The order of the low levels of NeC¹⁴⁺ at R = 0.4 bohr

Two electrons move in the continuum around fixed nuclei: Ne and C are a distance R apart, where R = 0.4. In atomic units Ĥ = h₁ + h₂ + 1/r₁₂, with h = −∇²/2 − 10/r_Ne − 6/r_C. Energies omit the nuclear repulsion, 60/0.4 = 150. The point group is C∞v, of whose rotations about the z axis only multiples of 45° are used to sort the states. Levels are numbered 1¹Σ⁺, 2¹Σ⁺, … in each sector. How much of their order can be proved?

Bounds are rounded outwards (lower ones down, upper ones up). Gaps come from the printed numbers.

The states of h below −6.1 are counted by the eigenvalues above 1 of its Birman–Schwinger kernel. Expanding that in 1300 Sturmians, with a bound on the rest, shows that eigenvalue number 31 is at most 0.967, so there are only 30: 10×σ + 6×π + 3×δ + φ. Gaussian orbitals |i⟩ approximate those, and 3×σ + 2×π more allow for correlation. Bounds on their residuals prove h ≥ Σ eᵢ|i⟩⟨i| − 6.1(1 − P), where P projects on all 37. These are the main ones used below, with their radius about the centre of charge, their mean inverse distance from each kind of centre (which shows where they sit) and their e:

orbital | √⟨r²⟩ | ⟨1/r_Ne⟩ | ⟨1/r_C⟩ | e
1σ | 0.219 | 9.77 | 2.73 | −65.502
2σ | 0.331 | 3.24 | 6.49 | −39.773
1π | 0.447 | 2.85 | 2.33 | −24.769
3σ | 0.603 | 2.74 | 1.62 | −21.263
4σ | 0.58 | 2.38 | 2.53 | −16.695
5σ | 0.80 | 1.59 | 2.10 | −15.442
2π | 0.69 | 1.81 | 1.89 | −14.645
1δ | 0.78 | 1.54 | 1.46 | −13.010
3π | 0.99 | 1.42 | 1.25 | −12.003

Without repulsion a configuration has its bare energy, the sum of its e. A state with an electron outside P is only known to lie above −65.502 − 6.1 = −71.602, a ceiling on every bound from these orbitals. Bazley's projection restores part of the repulsion: by Cauchy–Schwarz, 1/r₁₂ is at least the operator that is (Q r₁₂ Q)⁻¹ on a set Q of configurations and 0 elsewhere, so that replacement lowers every level. Here Q holds all 1369 products, and the true Ĥ in the same space gives upper bounds (11 s). Each gap is relative to the level's distance below the one-electron ion at −65.496.

level | leading configuration (uncertified) | its bare energy | lower | upper | gap
1¹Σ⁺ | (1σ)² over 99% | −65.502 − 65.502 = −131.004 | −125.677 | −125.068 | 1.0%
1³Σ⁺ | 1σ 2σ over 99% | −65.502 − 39.773 = −105.275 | −102.799 | −102.745 | 0.14%
2¹Σ⁺ | 1σ 2σ over 99% | −65.502 − 39.773 = −105.275 | −102.163 | −101.927 | 0.65%
1³Π | 1σ 1π over 99% | −65.502 − 24.769 = −90.271 | −87.848 | −87.775 | 0.33%
1¹Π | 1σ 1π 99% | −65.502 − 24.769 = −90.271 | −87.560 | −87.376 | 0.84%
2³Σ⁺ | 1σ 3σ over 99% | −65.502 − 21.263 = −86.765 | −84.691 | −84.644 | 0.25%
3¹Σ⁺ | 1σ 3σ 98% | −65.502 − 21.263 = −86.765 | −84.405 | −84.249 | 0.83%
3³Σ⁺ | 1σ 4σ 97% | −65.502 − 16.695 = −82.197 | −80.250 | −80.136 | 0.78%
4¹Σ⁺ | 1σ 4σ 98% | −65.502 − 16.695 = −82.197 | −80.113 | −79.888 | 1.6%
4³Σ⁺ | 1σ 5σ 97% | −65.502 − 15.442 = −80.944 | −79.528 | −79.486 | 0.30%
5¹Σ⁺ | 1σ 5σ 99% | −65.502 − 15.442 = −80.944 | −79.464 | −79.387 | 0.55%
2³Π | 1σ 2π 99% | −65.502 − 14.645 = −80.147 | −78.500 | −78.424 | 0.59%
2¹Π | 1σ 2π 99% | −65.502 − 14.645 = −80.147 | −78.452 | −78.348 | 0.81%
1³Δ | 1σ 1δ 99% | −65.502 − 13.010 = −78.512 | −77.122 | −76.996 | 1.1%
1¹Δ | 1σ 1δ 99% | −65.502 − 13.010 = −78.512 | −77.118 | −76.981 | 1.2%
3³Π | 1σ 3π 99% | −65.502 − 12.003 = −77.505 | −76.232 | −76.186 | 0.43%
3¹Π | 1σ 3π 98% | −65.502 − 12.003 = −77.505 | −76.165 | −76.082 | 0.78%

The same calculation puts every other level at −75.921 or above, so exactly 5·1 + 4·2 + 4·3 + 4·6 = 49 states lie lower, counting each level's spin and spatial degeneracy. The proved order is 1¹Σ⁺ < 1³Σ⁺ < 2¹Σ⁺ < 1³Π < 1¹Π < 2³Σ⁺ < 3¹Σ⁺ < 3³Σ⁺ < 4¹Σ⁺ < 4³Σ⁺ < 5¹Σ⁺ < {2³Π, 2¹Π} < {1³Δ, 1¹Δ} < 3³Π < 3¹Π, with overlapping enclosures in braces.

Separate Temple–Lehmann bounds with correlated Gaussians narrow 1¹Σ⁺ to [−125.0855523, −125.0855029], 1³Σ⁺ to [−102.748262, −102.747992] and 1³Π to [−87.78261, −87.78107].

Where one configuration makes up at least half of both a triplet and a singlet of the same symmetry, the best of these enclosures test Hund's rule. The means are those of the pure configuration in each spin:

configuration | levels | ⟨r₁₂⟩ | ⟨1/r₁₂⟩ | singlet − triplet | lower level
1σ 2σ | 1³Σ⁺, 2¹Σ⁺ | 0.447, 0.400 | 2.53, 3.36 | [0.584992, 0.821262] | triplet
1σ 1π | 1³Π, 1¹Π | 0.468, 0.434 | 2.53, 3.00 | [0.22107, 0.40661] | triplet
1σ 3σ | 2³Σ⁺, 3¹Σ⁺ | 0.550, 0.536 | 2.15, 2.61 | [0.239, 0.442] | triplet
1σ 4σ | 3³Σ⁺, 4¹Σ⁺ | 0.585, 0.574 | 2.11, 2.39 | [0.023, 0.362] | triplet
1σ 5σ | 4³Σ⁺, 5¹Σ⁺ | 0.820, 0.819 | 1.45, 1.56 | [0.022, 0.141] | triplet
1σ 2π | 2³Π, 2¹Π | 0.687, 0.683 | 1.75, 1.84 | [−0.028, 0.152] | undecided
1σ 1δ | 1³Δ, 1¹Δ | 0.757, 0.756 | 1.54, 1.55 | [−0.122, 0.141] | undecided
1σ 3π | 3³Π, 3¹Π | 0.941, 0.936 | 1.33, 1.45 | [0.021, 0.150] | triplet